The spinless Salpeter equation for a particle of mass 1 in the soft-core Coulomb potential

In the continuum in three dimensions (ħ = c = 1), H = √(p² + 1) + V(r), with V = −2/√(r² + 25). Bound the lowest level E for ℓ = 0, 1 and 2. Gaps are relative to the binding energy below 1.

Bounds are rounded outwards (lower ones down, upper ones up). Gaps and other percentages come from the printed numbers.

Two local substitutes for the root give lower bounds. One is Herbst's inequality, which in the sector ℓ is |p| ≥ C/r with C = 2Γ(ℓ/2 + 1)²/Γ(ℓ/2 + ½)². It's applied after √(p² + 1) ≥ s|p| + √(1 − s²) for any s in [0, 1]. The other uses that the square root is operator monotone: for any φ(r), 1 + p² ≥ M = 1 + φ′ + (2ℓ + 2)φ/r − φ², so H ≥ V + √M if M ≥ 0. From above, the root lies below each tangent (1 + p² + μ²)/(2μ), which gives a Schrödinger operator, and Ritz's method can take it exactly in momentum space. All bounds are proved in interval arithmetic. Brackets show the gap to the best bound on the other side.

For ℓ = 0, where the binding energy is about 0.258 (uncertified):
- With C = 2/π and s = 0.26, V + 0.26C/r ≥ −0.2917, with its minimum at r ≈ 2.4, and the mass adds about 0.9656, so E ≥ 0.673 (27%).
- φ = 0.53r/√(25 + r²) gives M = 1 + 1.59/√(25 + r²) − 0.2809r²/(25 + r²) − 0.53r²/(25 + r²)^(3/2) and E ≥ 0.7395 (1.1%), tightest at r ≈ 4.1.
- φ = 0.39r/√(25 + r²) + 0.243r/√(100 + r²) gives M = 1 + 1.17/√(25 + r²) + 0.729/√(100 + r²) − 0.1521r²/(25 + r²) − 0.18954r²/√(2500 + 125r² + r⁴) − 0.059049r²/(100 + r²) − 0.39r²/(25 + r²)^(3/2) − 0.243r²/(100 + r²)^(3/2) and E ≥ 0.74217 (0.10%), tightest at r ≈ 3.6.
- The best φ solves a Klein–Gordon problem: a validated node count shows 1 + p² ≥ max(0.742361 − V, 0)², so E ≥ 0.742361 (0.027%).
- The nonrelativistic tangent μ = 1 adds 1 to the level of p²/2 + V, at most −0.2549556, so E ≤ 0.745045 (1.0%).
- The tangent μ = 1.055 adds about 1.00143365 to the level of p²/2.11 + V, at most −0.25786460, so E ≤ 0.743570 (0.47%).
- The radial function e^(−0.35r) has ⟨V⟩ ≈ −0.3082147 and ⟨p²⟩ = 0.1225, so Jensen's inequality would put its kinetic term below 1.0594811. Its momentum density, ∝ p²/(p² + 0.1225)⁴, gives about 1.0563417, so E ≤ 0.748127 (2.2%).
- Polynomials of 4, 6 and 8 terms times e^(−0.8r) give E ≤ 0.74243913, 0.74243027 and 0.74243027 (1.7 s).
So 0.742361 ≤ E ≤ 0.74243027, a gap of 0.027%. The last Ritz step gained under 0.1% of that.

For ℓ = 1, where the binding energy is about 0.188 (uncertified):
- With C = π/2 and s = 0.35, V + 0.35C/r ≥ −0.1755, with its minimum at r ≈ 4.3, and the mass adds about 0.9367, so E ≥ 0.761 (27%).
- φ = 0.5r/√(25 + r²) gives M = 1 + 2.5/√(25 + r²) − 0.25r²/(25 + r²) − 0.5r²/(25 + r²)^(3/2) and E ≥ 0.8091 (1.3%), tightest at r ≈ 5.7.
- φ = 0.384r/√(25 + r²) + 0.1774r/√(100 + r²) gives M = 1 + 1.92/√(25 + r²) + 0.887/√(100 + r²) − 0.147456r²/(25 + r²) − 0.1362432r²/√(2500 + 125r² + r⁴) − 0.03147076r²/(100 + r²) − 0.384r²/(25 + r²)^(3/2) − 0.1774r²/(100 + r²)^(3/2) and E ≥ 0.81142 (0.094%), tightest at r ≈ 5.0 and 12.
- The best φ gives E ≥ 0.811542 (0.029%).
- The nonrelativistic tangent μ = 1 adds 1 to the level of p²/2 + V, at most −0.1847961, so E ≤ 0.815204 (1.9%).
- The tangent μ = 1.071 adds about 1.0023534 to the level of p²/2.142 + V, at most −0.1895228, so E ≤ 0.812831 (0.69%).
- The radial function r e^(−0.39r) has ⟨V⟩ ≈ −0.2566671 and ⟨p²⟩ = 0.1521, so Jensen's inequality would put its kinetic term below 1.0733593. Its momentum density, ∝ p⁴/(p² + 0.1521)⁶, gives about 1.0709952, so E ≤ 0.814329 (1.5%).
- Polynomials of 4, 6 and 8 terms times r e^(−0.8r) give E ≤ 0.81174814, 0.81159727 and 0.81159667 (2.1 s).
So 0.811542 ≤ E ≤ 0.81159667, a gap of 0.029%. The last Ritz step gained 1.1% of that.

For ℓ = 2, where the binding energy is about 0.136 (uncertified):
- With C = 8/π and s = 0.38, V + 0.38C/r ≥ −0.0951, with its minimum at r ≈ 6.3, and the mass adds about 0.9250, so E ≥ 0.829 (26%).
- φ = 0.46r/√(25 + r²) gives M = 1 + 3.22/√(25 + r²) − 0.2116r²/(25 + r²) − 0.46r²/(25 + r²)^(3/2) and E ≥ 0.8622 (1.2%), tightest at r ≈ 7.7.
- φ = 0.373r/√(25 + r²) + 0.1189r/√(100 + r²) gives M = 1 + 2.611/√(25 + r²) + 0.8323/√(100 + r²) − 0.139129r²/(25 + r²) − 0.0886994r²/√(2500 + 125r² + r⁴) − 0.01413721r²/(100 + r²) − 0.373r²/(25 + r²)^(3/2) − 0.1189r²/(100 + r²)^(3/2) and E ≥ 0.863687 (0.065%), tightest at r ≈ 6.5 and 13.
- The best φ gives E ≥ 0.863741 (0.025%).
- The nonrelativistic tangent μ = 1 adds 1 to the level of p²/2 + V, at most −0.1326343, so E ≤ 0.867366 (2.7%).
- The tangent μ = 1.074 adds about 1.0025493 to the level of p²/2.148 + V, at most −0.1377057, so E ≤ 0.864844 (0.81%).
- The radial function r² e^(−0.4r) has ⟨V⟩ ≈ −0.2104461 and ⟨p²⟩ = 0.16, so Jensen's inequality would put its kinetic term below 1.0770330. Its momentum density, ∝ p⁶/(p² + 0.16)⁸, gives about 1.0753008, so E ≤ 0.864855 (0.82%).
- Polynomials of 4, 6 and 8 terms times r² e^(−0.6r) give E ≤ 0.86377908, 0.86377511 and 0.86377511 (2.1 s).
So 0.863741 ≤ E ≤ 0.86377511, a gap of 0.025%. The last Ritz step gained under 0.1% of that.

The step from ℓ = 0 to ℓ = 1 is therefore between 0.06911 and 0.06924.